Cutting a C₁₆H₁₂ hydrocarbon with two hexagons and one octagon into fragments: lower bounds in the Hubbard model

The molecule is C₁₆H₁₂, with the SMILES C1=CC=Cc2cc3ccccc3cc2C=C1. Its 16 carbons, numbered in that order, have one π orbital each, and the 18 bonds are 1–2–…–16, 1–16, 5–14 and 7–12. The Hamiltonian is H = −t Σ hᵢⱼ + U Σ nᵢ↑nᵢ↓, where hᵢⱼ = Σσ (c†ᵢσ cⱼσ + h.c.) hops along a bond. Here t = 1 and U = 2, so energies are in units of t.

We bound E₀, the lowest energy of this finite lattice model with 16 π electrons, using interacting pieces of at most six atoms.

Bounds are rounded outwards (lower ones down, upper ones up), unless marked “about”. Gaps and percentages come from the printed numbers.

From above, the best determinant found, which breaks spin symmetry with |n↑ − n↓| up to 0.46, gives −13.620 and a matrix-product state of bond dimension 200 gives E₀ ≤ −14.636, with a hopping energy of −20.3. For a lower bound, put xᵢ = nᵢ − 1 and qᵢ = xᵢ²/2. Since Σxᵢ = 0, the on-site terms equal 2Σqᵢ. If H is cut into pieces, E₀ is at least the sum of their lowest eigenvalues, each taken over all electron numbers N and spins S (Anderson's bound).

Start with the stars (an atom and its neighbours). Each term is shared equally among those of the 16 pieces that contain it. Like pieces share a row.

piece | how many | N, S | energy ≥
−(1/2)(h₁₂ + h₂₃) + (2/3)(q₁ + q₂ + q₃) | 6 | 3, 1/2 | −1.0513
−(1/2)(h₃₄ + h₄₅) + (2/3)(q₃ + q₄) + (1/2)q₅ | 4 | 3, 1/2 | −1.0743
−(1/2)(h₄₅ + h₅₆ + h₅,₁₄) + (2/3)(q₄ + q₆) + (1/2)(q₅ + q₁₄) | 4 | 4, 1 | −1.3877
−(1/2)(h₅₆ + h₆₇) + (1/2)(q₅ + q₇) + (2/3)q₆ | 2 | 3, 1/2 | −1.0971

So E₀ ≥ −6×1.0513 − 4×1.0743 − 4×1.3877 − 2×1.0971 = −18.3500. The pieces' ground states disagree: ⟨h₄₅⟩ is 1.11 in {4, 5, 6, 14} but 1.41 in {3, 4, 5} (the symmetry-averaged trial state has 0.78), and ⟨q₅⟩ is 0.118 in {5, 13, 14, 15} but 0.218 in {4, 5, 6, 14} (the trial state has 0.191). Moving a little of a term to the piece where it contributes the higher energy raises the sum.

The next table tunes the shares, then adds a free-electron piece that spans the whole graph (its minimum is −Σ|one-electron levels|), and then lets overlapping pieces trade terms Sᵢ·Sⱼ, xᵢxⱼ and longer hops that cancel in the sum. A linking piece is a bond that those rings miss, with its neighbours if that makes at most six.

pieces | how many | atoms in each | equal | tuned | free piece | trades | gap/hopping energy | seconds
bonds | 18 | 2 | −28.90 | −28.88 | −19.53 | −19.53 | 24% | 1.7
stars | 16 | 3–4 | −18.35 | −17.00 | −16.76 | −16.72 | 10% | 2.3
connected triples | 24 | 3 | −19.71 | −18.70 | −17.31 | −17.27 | 13% | 4.0
hexagons with linking pieces | 9 | 4–6 | −18.27 | −17.11 | −16.46 | −15.89 | 6.2% | 13
connected sets of four | 36 | 4 | −19.92 | −16.84 | −16.58 | −15.77 | 5.6% | 19
bonds with all their neighbours | 18 | 4–6 | −18.42 | −16.65 | −16.43 | −15.37 | 3.6% | 27

For the bonds with all their neighbours, the three steps remove 47%, 6% and 28% of the equal shares' gap. The connected sets of four end above the hexagons with linking pieces, although the latter have up to six atoms. Without the free piece, the tuned bonds do worse than simply dropping U, which gives about −21.49.

Here is a whole certificate on the bonds with all their neighbours, with the shares from the column “free piece” rounded. Four pieces are left with no terms. Copies are images under the twofold symmetry of H. A piece's slack is its mean in the symmetry-averaged trial state less its bound.

piece | copies | N, S | energy ≥ | slack
−0.15h₁₂ − 0.5(h₂₃ + h₃₄) − 0.2q₁ + 1.1q₂ + 1.8q₃ + 0.7q₄ | 2 | 4, 0 | −0.960 | 0.130
−0.4h₁₂ − 0.15(h₁,₁₆ + h₂₃) + 1.1(q₁ + q₂) + 0.1(q₃ + q₁₆) | 1 | 4, 0 | −0.539 | 0.100
−0.2h₃₄ − 0.5(h₄₅ + h₅₆) − 0.25h₅,₁₄ + 0.1q₃ + 1.25q₄ + 1.6q₅ + 0.55q₆ − 0.05q₁₄ | 2 | 4, 0 or 6, 0 | −1.129 | 0.167
−0.1(h₄₅ + h₅,₁₄) − 0.15h₅₆ − 0.05h₆₇ + 0.05q₄ + 0.45q₅ + 0.4q₆ | 2 | 5, 1/2 | −0.307 | 0.053
−0.05h₅₆ − 0.3h₆₇ − 0.2h₇₈ − 0.15h₇,₁₂ + 0.75q₆ + 0.9q₇ + 0.1q₈ | 2 | 5, 1/2 | −0.509 | 0.099
−0.3h₆₇ − 0.45h₇₈ − 0.2(h₇,₁₂ + h₈₉) + 0.3q₆ + 1.25q₇ + q₈ + 0.1q₉ − 0.05q₁₂ | 2 | 4, 0 or 6, 0 | −0.905 | 0.130
−0.1h₇₈ − 0.4h₈₉ − 0.25h₉,₁₀ − 0.1q₇ + 0.8q₈ + q₉ + 0.25q₁₀ | 2 | 4, 0 | −0.661 | 0.075
−0.15(h₈₉ + h₁₀,₁₁) − 0.3h₉,₁₀ + 0.1(q₈ + q₁₁) + 0.65(q₉ + q₁₀) | 1 | 4, 0 | −0.537 | 0.056
−0.3(h₁₂ + h₃₄ + h₅₆ + h₅,₁₄ + h₇,₁₂ + h₁₃,₁₄ + h₁₅,₁₆) − 0.35(h₁,₁₆ + h₂₃ + h₆₇ + h₁₂,₁₃) − 0.4(h₄₅ + h₁₄,₁₅) − 0.25(h₇₈ + h₈₉ + h₁₀,₁₁ + h₁₁,₁₂) − 0.2h₉,₁₀ | 1 | free | −6.489 | 0.407

So E₀ ≥ −2×0.960 − 0.539 − 2×1.129 − 2×0.307 − 2×0.509 − 2×0.905 − 2×0.661 − 0.537 − 6.489 = −16.507. The slacks of all copies add up to 1.871, which is this certificate's gap, and 22% of that lies in the free piece. The best entry in the table of all the cuts gives −15.37 ≤ E₀ ≤ −14.636.